From DQG towards DQG+T1+T2, one inequality at a time: quintet CoS⁺, (12e, 8o)

The bond length is set to 2.01 Å. H is the Coulomb Hamiltonian of 12 electrons in the 8 natural orbitals of a ⁵A₂ CASSCF/cc-pVDZ solution, with 15 inner orbitals (9 a₁, 3 b₁, 3 b₂) kept full. This finite model is defined by its integrals in double precision, and its lower bounds say nothing about the continuum.

Orbitals (C2v labels; main atomic weights):
1 (a₁): σ; S 3p 78%, Co 3d 11%
2 (a₂): Co 3dδ
3 (b₁), 4 (b₂): π; Co 3d 54%, S 3p 45%
5 (b₁), 6 (b₂): π*; S 3p 52%, Co 3d 46%
7 (a₁): σ on Co; Co 3d 86%, S 3p 10%
8 (a₁): Co 3dδ

The determinant Φ with occupations |22221111⟩ and unpaired spins up lies at −1778.5674 hartree. E is H's lowest quintet eigenvalue, in millihartree (mEh) from there, and −E will be called the correlation energy. Starting from the DQG lower bound, how much does each short violated inequality of type T1 or T2 buy?

Energy bounds are rounded outwards (lower ones down, upper ones up). The gaps and percentages that follow come from the printed numbers, and are rounded up where marked ≤.

⟨H⟩ is linear in the one- and two-electron density matrices (the moments), so its minimum under conditions that every state obeys is a lower bound, here certified in interval arithmetic. The minimizing moments are called the optimum. With annihilators a, occupations n = a†a and their total N, ⟨B†B⟩ ≥ 0 for any linear combination B of monomials aa (D), a†a† (Q) or a†a (G). For aaa (T1) or a†aa (T2), the three-electron terms cancel in ⟨B†B + BB†⟩ ≥ 0. With S_z = S = 2, the sum rules are ⟨X(N↑ − 8)⟩ = ⟨X(N↓ − 4)⟩ = ⟨XS₊⟩ = 0 for X = 1 or a†a.

Full CI (19 ⁵A₂ functions) gives a state Ψ with the leading weights |22221111⟩ 0.742, |22112211⟩ 0.160, |21212121⟩ 0.016, |21121221⟩ 0.016, |21212112⟩ 0.014, |21121212⟩ 0.014 and occupations 1.963, 1.941, 1.789, 1.789, 1.211, 1.211, 1.069, 1.027. Another quintet lies only about 4.2 mEh higher, so an optimum may resemble a mixture of states more than Ψ. Ψ proves E ≤ −117.1445 and is numerically exact, so a lower bound's gap to that is its own slack. DQG gives E ≥ −131.04, a gap of 12% of the correlation energy, and DQG+T1+T2 gives E ≥ −117.1446 (≤ 0.000086%, in 2.5 s). Each step below finds a few monomials that expose a violation in the last optimum, imposes the condition on all their combinations (a small block of its matrix), and minimizes again. Progress is given as a share of the way from DQG to DQG+T1+T2. Moments are uncertified, and those of the DQG optimum include the occupations 1.897, 1.738, 1.779, 1.779, 1.215, 1.215, 1.142, 1.236.

Step 1. The optimum violates T1 on orbitals 2 [Co 3dδ], 3, 4 [π], 6 [π*] and 8 [Co 3dδ]. Take B₁ = a₆↓a₄↓a₃↓ and B₂ = a₈↓a₆↓a₂↓ (braces are anticommutators).
rounded mean of | Ψ | DQG
{B₁†, B₁} = n₃↓n₄↓n₆↓ + (1−n₃↓)(1−n₄↓)(1−n₆↓) = 1 − n₃↓ − n₄↓ − n₆↓ + n₃↓n₄↓ + n₃↓n₆↓ + n₄↓n₆↓ | 0.000 | 0.007
{B₂†, B₂} = n₂↓n₆↓n₈↓ + (1−n₂↓)(1−n₆↓)(1−n₈↓) | 0.016 | 0.007
{B₁†, B₂} = −[n₆↓ + (1−n₆↓)]a†₃↓a†₄↓a₈↓a₂↓ = −a†₃↓a†₄↓a₈↓a₂↓ | 0.000 | −0.036
In the last column the cross term's size exceeds the Cauchy–Schwarz limit √(0.007×0.007) = 0.007. For B = B₁ + B₂, ⟨B†B + BB†⟩ = 0.007 + 0.007 − 2×0.036 = −0.058, against 0.016 in Ψ. Then E ≥ −130.80, up by 0.24, and 1.7% of the way.

Step 2. The optimum violates T1 on orbitals 2 [Co 3dδ], 3 [π], 5, 6 [π*] and 8 [Co 3dδ]. Take B₁ = a₈↓a₆↓a₅↓ and B₂ = a₅↓a₃↓a₂↓.
rounded mean of | Ψ | after step 1
{B₁†, B₁} = n₅↓n₆↓n₈↓ + (1−n₅↓)(1−n₆↓)(1−n₈↓) = 1 − n₅↓ − n₆↓ − n₈↓ + n₅↓n₆↓ + n₅↓n₈↓ + n₆↓n₈↓ | 0.745 | 0.673
{B₂†, B₂} = n₂↓n₃↓n₅↓ + (1−n₂↓)(1−n₃↓)(1−n₅↓) | 0.029 | −0.005
{B₁†, B₂} = [n₅↓ + (1−n₅↓)]a†₆↓a†₈↓a₃↓a₂↓ = a†₆↓a†₈↓a₃↓a₂↓ | −0.100 | −0.133
The last column's −0.005 for B₂ is already impossible, and the cross term makes it worse. For B = B₁ + 4B₂, ⟨B†B + BB†⟩ = 0.673 − 16×0.005 − 8×0.133 = −0.471, against 0.409 in Ψ. Then E ≥ −130.76, up by 0.04, and 2.0% of the way.

Step 3. The optimum violates T1 on orbitals 2 [Co 3dδ], 4 [π], 5, 6 [π*] and 8 [Co 3dδ]. Take B₁ = a₈↓a₆↓a₅↓ and B₂ = a₆↓a₄↓a₂↓.
rounded mean of | Ψ | after step 2
{B₁†, B₁} = n₅↓n₆↓n₈↓ + (1−n₅↓)(1−n₆↓)(1−n₈↓) = 1 − n₅↓ − n₆↓ − n₈↓ + n₅↓n₆↓ + n₅↓n₈↓ + n₆↓n₈↓ | 0.745 | 0.673
{B₂†, B₂} = n₂↓n₄↓n₆↓ + (1−n₂↓)(1−n₄↓)(1−n₆↓) | 0.029 | −0.007
{B₁†, B₂} = −[n₆↓ + (1−n₆↓)]a†₅↓a†₈↓a₄↓a₂↓ = −a†₅↓a†₈↓a₄↓a₂↓ | 0.100 | 0.132
The last column's −0.007 for B₂ is already impossible, and the cross term makes it worse. For B = B₁ − 4B₂, ⟨B†B + BB†⟩ = 0.673 − 16×0.007 − 8×0.132 = −0.495, against 0.409 in Ψ. Then E ≥ −130.71, up by 0.05, and 2.4% of the way.

Step 4. The optimum violates T1 on orbitals 1 [σ], 2 [Co 3dδ] and 7 [σ on Co]. For B = a₇↓a₂↓a₁↓, {B†, B} = n₁↓n₂↓n₇↓ + (1−n₁↓)(1−n₂↓)(1−n₇↓) = 1 − n₁↓ − n₂↓ − n₇↓ + n₁↓n₂↓ + n₁↓n₇↓ + n₂↓n₇↓ has the rounded mean 0.000 in Ψ, but −0.016 in that optimum. Then E ≥ −130.68, up by 0.03, and 2.6% of the way.

Step 5. The optimum violates T1 on orbitals 1 [σ], 3, 4 [π] and 5, 6 [π*]. Take B₁ = a₄↓a₃↓a₁↓, B₂ = a₆↓a₅↓a₁↓ and B₃ = a₅↓a₄↓a₁↓.
rounded mean of | Ψ | after step 4
{B₁†, B₁} = n₁↓n₃↓n₄↓ + (1−n₁↓)(1−n₃↓)(1−n₄↓) = 1 − n₁↓ − n₃↓ − n₄↓ + n₁↓n₃↓ + n₁↓n₄↓ + n₃↓n₄↓ | 0.750 | 0.727
{B₂†, B₂} = n₁↓n₅↓n₆↓ + (1−n₁↓)(1−n₅↓)(1−n₆↓) | 0.162 | 0.152
{B₃†, B₃} = n₁↓n₄↓n₅↓ + (1−n₁↓)(1−n₄↓)(1−n₅↓) | 0.015 | 0.028
{B₁†, B₂} = [n₁↓ + (1−n₁↓)]a†₃↓a†₄↓a₆↓a₅↓ = a†₃↓a†₄↓a₆↓a₅↓ | 0.340 | 0.334
{B₁†, B₃} = −[n₁↓n₄↓ − (1−n₁↓)(1−n₄↓)]a†₃↓a₅↓ = (1 − n₁↓ − n₄↓)a†₃↓a₅↓ | 0.039 | 0.058
{B₂†, B₃} = −[n₁↓n₅↓ − (1−n₁↓)(1−n₅↓)]a†₆↓a₄↓ = (1 − n₁↓ − n₅↓)a†₆↓a₄↓ | 0.008 | −0.026
For B = B₁ − 2B₂ − 2B₃, the last column gives ⟨B†B + BB†⟩ = 0.727 + 4×0.152 + 4×0.028 − 4×0.334 − 4×0.058 − 8×0.026 = −0.329, against 0.006 in Ψ. Then E ≥ −128.79, up by 1.89, and 16% of the way.

Step 6. The optimum violates T2 on orbitals 2 [Co 3dδ], 3, 4 [π], 5 [π*] and 7 [σ on Co]. Take B₁ = a†₇↓a₄↓a₃↓ and B₂ = a†₂↓a₅↓a₃↓.
rounded mean of | Ψ | after step 5
{B₁†, B₁} = n₃↓n₄↓(1−n₇↓) + (1−n₃↓)(1−n₄↓)n₇↓ = n₇↓ + n₃↓n₄↓ − n₃↓n₇↓ − n₄↓n₇↓ | 0.750 | 0.748
{B₂†, B₂} = (1−n₂↓)n₃↓n₅↓ + n₂↓(1−n₃↓)(1−n₅↓) | 0.029 | 0.002
{B₁†, B₂} = [n₃↓ + (1−n₃↓)]a†₂↓a†₄↓a₇↓a₅↓ = a†₂↓a†₄↓a₇↓a₅↓ | −0.108 | −0.156
In the last column the cross term's size exceeds the Cauchy–Schwarz limit √(0.748×0.002) = 0.039. For B = B₁ + 4B₂, ⟨B†B + BB†⟩ = 0.748 + 16×0.002 − 8×0.156 = −0.468, against 0.350 in Ψ. Then E ≥ −128.68, up by 0.11, and 17% of the way.

Step 7. The optimum violates T1 on orbitals 1 [σ], 3, 4 [π] and 5, 6 [π*]. Take B₁ = a₄↓a₃↓a₁↓, B₂ = a₆↓a₅↓a₁↓ and B₃ = a₆↓a₃↓a₁↓.
rounded mean of | Ψ | after step 6
{B₁†, B₁} = n₁↓n₃↓n₄↓ + (1−n₁↓)(1−n₃↓)(1−n₄↓) = 1 − n₁↓ − n₃↓ − n₄↓ + n₁↓n₃↓ + n₁↓n₄↓ + n₃↓n₄↓ | 0.750 | 0.723
{B₂†, B₂} = n₁↓n₅↓n₆↓ + (1−n₁↓)(1−n₅↓)(1−n₆↓) | 0.162 | 0.169
{B₃†, B₃} = n₁↓n₃↓n₆↓ + (1−n₁↓)(1−n₃↓)(1−n₆↓) | 0.015 | 0.034
{B₁†, B₂} = [n₁↓ + (1−n₁↓)]a†₃↓a†₄↓a₆↓a₅↓ = a†₃↓a†₄↓a₆↓a₅↓ | 0.340 | 0.316
{B₁†, B₃} = [n₁↓n₃↓ − (1−n₁↓)(1−n₃↓)]a†₄↓a₆↓ = −(1 − n₁↓ − n₃↓)a†₄↓a₆↓ | 0.039 | 0.085
{B₂†, B₃} = [n₁↓n₆↓ − (1−n₁↓)(1−n₆↓)]a†₅↓a₃↓ = −(1 − n₁↓ − n₆↓)a†₅↓a₃↓ | 0.008 | −0.028
For B = B₁ − 2B₂ − 2B₃, the last column gives ⟨B†B + BB†⟩ = 0.723 + 4×0.169 + 4×0.034 − 4×0.316 − 4×0.085 − 8×0.028 = −0.293, against 0.006 in Ψ. Then E ≥ −127.39, up by 1.29, and 26% of the way.

Step 8. The optimum violates T2 on orbitals 2 [Co 3dδ], 3 [π], 5, 6 [π*] and 7 [σ on Co]. Take B₁ = a†₂↓a₇↓a₅↓ and B₂ = a†₆↓a₅↓a₃↓.
rounded mean of | Ψ | after step 7
{B₁†, B₁} = (1−n₂↓)n₅↓n₇↓ + n₂↓(1−n₅↓)(1−n₇↓) = n₂↓ − n₂↓n₅↓ − n₂↓n₇↓ + n₅↓n₇↓ | 0.759 | 0.692
{B₂†, B₂} = n₃↓n₅↓(1−n₆↓) + (1−n₃↓)(1−n₅↓)n₆↓ | 0.059 | −0.004
{B₁†, B₂} = [n₅↓ + (1−n₅↓)]a†₆↓a†₇↓a₃↓a₂↓ = a†₆↓a†₇↓a₃↓a₂↓ | 0.108 | 0.132
The last column's −0.004 for B₂ is already impossible, and the cross term makes it worse. For B = B₁ − 4B₂, ⟨B†B + BB†⟩ = 0.692 − 16×0.004 − 8×0.132 = −0.428, against 0.839 in Ψ. Then E ≥ −127.28, up by 0.11, and 27% of the way.

Some later steps, taken in the same way:
step | type | the block's lowest eigenvalue | E ≥ | of the way | gap over −E
10 | T1 | −0.028 | −127.16 | 28% | 8.5%
15 | T1 | −0.033 | −126.40 | 33% | 7.9%
20 | T1 | −0.010 | −125.74 | 38% | 7.3%
30 | T1 | −0.0089 | −125.02 | 43% | 6.7%
40 | T1 | −0.010 | −124.44 | 47% | 6.2%

At step 10, withdrawing the block of step 1, 2, 3, 4, 5, 6, 7 or 8 would cost 0.43, 0.49, 0.37, 0.07, 1.57, 0.01, 1.44 or 0.08 mEh. After step 40, the whole matrices still have an eigenvalue of −0.062 in T1 and −0.097 in T2.